Bounding H² instead of H: six Pauli strings on four qubits

Each site has a spin ½ with Pauli matrices X, Y, Z, and a string is a product of these. Enclose the lowest eigenvalue E₀ of
  (a) H = Y₄ + X₁X₂ − 4X₁X₃ − 4Z₁Z₃ + 4X₁X₄ − 2Z₁X₂Y₄
  (b) H = −2Y₄ − 2X₁X₂ + X₁X₃ − 2Z₁Z₃ − X₁X₄ − 2Z₁X₂Y₄
  (c) H = −2Y₄ + 4X₁X₂ − X₁X₃ − Z₁Z₃ + 3X₁X₄ − Z₁X₂Y₄

Bounds are rounded outwards (lower ones down, upper ones up). Percentages come from the rounded numbers as printed.

(a) A sum Σ aP of mutually anticommuting strings squares to Σ a², so it is at least −√(Σ a²). Splitting the terms into such groups,
  −4X₁X₃ − 2Z₁X₂Y₄ ≥ −√(16 + 4) = −2√5
  −4Z₁Z₃ + 4X₁X₄ ≥ −√(16 + 16) = −4√2
  X₁X₂ + Y₄ ≥ −2 (term by term)
and E₀ ≥ −2 − 4√2 − 2√5 ≥ −12.1290.

In H², only commuting pairs leave cross terms:
  2(Y₄)(X₁X₂) = 2X₁X₂Y₄
  2(Y₄)(−4X₁X₃) = −8X₁X₃Y₄
  2(Y₄)(−4Z₁Z₃) = −8Z₁Z₃Y₄
  2(Y₄)(−2Z₁X₂Y₄) = −4Z₁X₂
  2(X₁X₂)(−4X₁X₃) = −8X₂X₃
  2(X₁X₂)(4X₁X₄) = 8X₂X₄
  2(−4X₁X₃)(−4Z₁Z₃) = −32Y₁Y₃
  2(−4X₁X₃)(4X₁X₄) = −32X₃X₄
  2(−4Z₁Z₃)(−2Z₁X₂Y₄) = 16X₂Z₃Y₄
  2(4X₁X₄)(−2Z₁X₂Y₄) = −16Y₁X₂Z₄
So H² = 54 + 2X₁X₂Y₄ − 8X₁X₃Y₄ − 8Z₁Z₃Y₄ − 4Z₁X₂ − 8X₂X₃ + 8X₂X₄ − 32Y₁Y₃ − 32X₃X₄ + 16X₂Z₃Y₄ − 16Y₁X₂Z₄.

Grouping again,
  −4Z₁X₂ − 8X₁X₃Y₄ ≤ √(16 + 64) = 4√5
  −8X₂X₃ − 8Z₁Z₃Y₄ ≤ √(64 + 64) = 8√2
  −32Y₁Y₃ − 32X₃X₄ + 2X₁X₂Y₄ ≤ √(1024 + 1024 + 4) = 6√57
  8X₂X₄ − 16Y₁X₂Z₄ + 16X₂Z₃Y₄ ≤ √(64 + 256 + 256) = 24
Thus H² ≤ 78 + 8√2 + 4√5 + 6√57 and E₀ ≥ −11.9816.

For an upper bound, take these blocks side by side (unnormalized, with Z = 1 on ↑):
  (5 − i)|↑↑↑⟩ + (3 − 4i)|↑↑↓⟩ + (−2 + 2i)|↑↓↑⟩ + (−3 + i)|↑↓↓⟩ + (−2 + i)|↓↑↑⟩ + (−2 + i)|↓↑↓⟩ + 7|↓↓↑⟩ + (3 − 6i)|↓↓↓⟩ on sites 1, 3 and 4, with ⟨X₁⟩ = −100/173, ⟨Y₄⟩ = −110/173, ⟨X₁X₃⟩ = 162/173, ⟨X₁X₄⟩ = −120/173, ⟨Z₁Z₃⟩ = 117/173, ⟨Z₁Y₄⟩ = 58/173
  |↑⟩ + |↓⟩ on site 2, with ⟨X₂⟩ = 1
A term's mean is the product of its parts' means in the blocks. This gives ⟨H⟩ = −110/173 − 100/173 − 4·(162/173) − 4·(117/173) + 4·(−120/173) − 2·(58/173) = −1922/173 ≤ −11.1098.

Hence −11.9816 ≤ E₀ ≤ −11.1098, a gap of 7.8% of the trial energy's depth below the spectrum's mean (at 0). Numerically (uncertified) E₀ ≈ −11.1707, so the lower bound has 93% of the slack.

(b) Grouping the terms,
  −2X₁X₂ − 2Z₁Z₃ ≥ −√(4 + 4) = −2√2
  X₁X₃ − 2Z₁X₂Y₄ ≥ −√(1 + 4) = −√5
  −X₁X₄ − 2Y₄ ≥ −√(1 + 4) = −√5
and E₀ ≥ −2√2 − 2√5 ≥ −7.3006.

The cross terms are
  2(−2Y₄)(−2X₁X₂) = 8X₁X₂Y₄
  2(−2Y₄)(X₁X₃) = −4X₁X₃Y₄
  2(−2Y₄)(−2Z₁Z₃) = 8Z₁Z₃Y₄
  2(−2Y₄)(−2Z₁X₂Y₄) = 8Z₁X₂
  2(−2X₁X₂)(X₁X₃) = −4X₂X₃
  2(−2X₁X₂)(−X₁X₄) = 4X₂X₄
  2(X₁X₃)(−2Z₁Z₃) = 4Y₁Y₃
  2(X₁X₃)(−X₁X₄) = −2X₃X₄
  2(−2Z₁Z₃)(−2Z₁X₂Y₄) = 8X₂Z₃Y₄
  2(−X₁X₄)(−2Z₁X₂Y₄) = 4Y₁X₂Z₄
So H² = 18 + 8X₁X₂Y₄ − 4X₁X₃Y₄ + 8Z₁Z₃Y₄ + 8Z₁X₂ − 4X₂X₃ + 4X₂X₄ + 4Y₁Y₃ − 2X₃X₄ + 8X₂Z₃Y₄ + 4Y₁X₂Z₄.

Grouping again,
  8Z₁X₂ + 4Y₁Y₃ + 8X₁X₂Y₄ ≤ √(64 + 16 + 64) = 12
  −4X₂X₃ + 8Z₁Z₃Y₄ ≤ √(16 + 64) = 4√5
  4X₂X₄ + 4Y₁X₂Z₄ + 8X₂Z₃Y₄ ≤ √(16 + 16 + 64) = 4√6
  −2X₃X₄ − 4X₁X₃Y₄ ≤ √(4 + 16) = 2√5
Thus H² ≤ 30 + 6√5 + 4√6 and E₀ ≥ −7.2949.

For an upper bound, take these blocks side by side:
  7|↑↑↑⟩ + (1 + 7i)|↑↑↓⟩ − |↑↓↑⟩ − i|↑↓↓⟩ + (2 + i)|↓↑↑⟩ + (1 + 2i)|↓↑↓⟩ − 2|↓↓↑⟩ + (−1 − 2i)|↓↓↓⟩ on sites 1, 3 and 4, with ⟨X₁⟩ = 11/20, ⟨Y₄⟩ = 19/20, ⟨X₁X₃⟩ = −11/20, ⟨X₁X₄⟩ = 17/60, ⟨Z₁Z₃⟩ = 4/5, ⟨Z₁Y₄⟩ = 43/60
  |↑⟩ + |↓⟩ on site 2, with ⟨X₂⟩ = 1
This gives ⟨H⟩ = −2·(19/20) − 2·(11/20) − 11/20 − 2·(4/5) − 17/60 − 2·(43/60) = −103/15 ≤ −6.8666.

Hence −7.2949 ≤ E₀ ≤ −6.8666, a gap of 6.2% of the trial energy's depth below the spectrum's mean (at 0). Numerically E₀ ≈ −6.9205, so the lower bound has 87% of the slack.

(c) Grouping the terms,
  4X₁X₂ − Z₁Z₃ ≥ −√(16 + 1) = −√17
  −X₁X₃ − Z₁X₂Y₄ ≥ −√(1 + 1) = −√2
  3X₁X₄ − 2Y₄ ≥ −√(9 + 4) = −√13
and E₀ ≥ −√2 − √13 − √17 ≥ −9.1429.

The cross terms are
  2(−2Y₄)(4X₁X₂) = −16X₁X₂Y₄
  2(−2Y₄)(−X₁X₃) = 4X₁X₃Y₄
  2(−2Y₄)(−Z₁Z₃) = 4Z₁Z₃Y₄
  2(−2Y₄)(−Z₁X₂Y₄) = 4Z₁X₂
  2(4X₁X₂)(−X₁X₃) = −8X₂X₃
  2(4X₁X₂)(3X₁X₄) = 24X₂X₄
  2(−X₁X₃)(−Z₁Z₃) = −2Y₁Y₃
  2(−X₁X₃)(3X₁X₄) = −6X₃X₄
  2(−Z₁Z₃)(−Z₁X₂Y₄) = 2X₂Z₃Y₄
  2(3X₁X₄)(−Z₁X₂Y₄) = −6Y₁X₂Z₄
So H² = 32 − 16X₁X₂Y₄ + 4X₁X₃Y₄ + 4Z₁Z₃Y₄ + 4Z₁X₂ − 8X₂X₃ + 24X₂X₄ − 2Y₁Y₃ − 6X₃X₄ + 2X₂Z₃Y₄ − 6Y₁X₂Z₄.

Grouping again,
  4Z₁X₂ + 4X₁X₃Y₄ ≤ √(16 + 16) = 4√2
  −8X₂X₃ − 2Y₁Y₃ + 2X₂Z₃Y₄ ≤ √(64 + 4 + 4) = 6√2
  24X₂X₄ − 16X₁X₂Y₄ + 4Z₁Z₃Y₄ ≤ √(576 + 256 + 16) = 4√53
  −6X₃X₄ − 6Y₁X₂Z₄ ≤ √(36 + 36) = 6√2
Thus H² ≤ 32 + 16√2 + 4√53 and E₀ ≥ −9.1514. Here squaring loses, and the first bound stands.

For an upper bound, start from the uniform mixture with X₁X₂ = X₁X₄ = −1, X₁X₃ = 1. With c = cos θ and s = sin θ, U = exp(iθG/2) has U†PU = cP + i·sPG if P anticommutes with G. Apply U in turn for
  G = X₁Z₄, c₁ = 4/5, s₁ = 3/5
  G = Y₁Y₄, c₂ = 40/41, s₂ = −9/41
Only products of the fixed strings have nonzero means in the starting state, so ⟨Y₄⟩ = s₁ = 3/5, ⟨X₁X₂⟩ = −c₂ = −40/41, ⟨X₁X₃⟩ = c₂ = 40/41, ⟨Z₁Z₃⟩ = 0, ⟨X₁X₄⟩ = −c₁ = −4/5, ⟨Z₁X₂Y₄⟩ = −s₂ = 9/41. This gives ⟨H⟩ = −2·(3/5) + 4·(−40/41) − 40/41 + 3·(−4/5) − 9/41 = −1783/205 ≤ −8.6975.

Hence −9.1429 ≤ E₀ ≤ −8.6975, a gap of 5.1% of the trial energy's depth below the spectrum's mean (at 0). Numerically E₀ ≈ −8.7959, so the lower bound has 78% of the slack.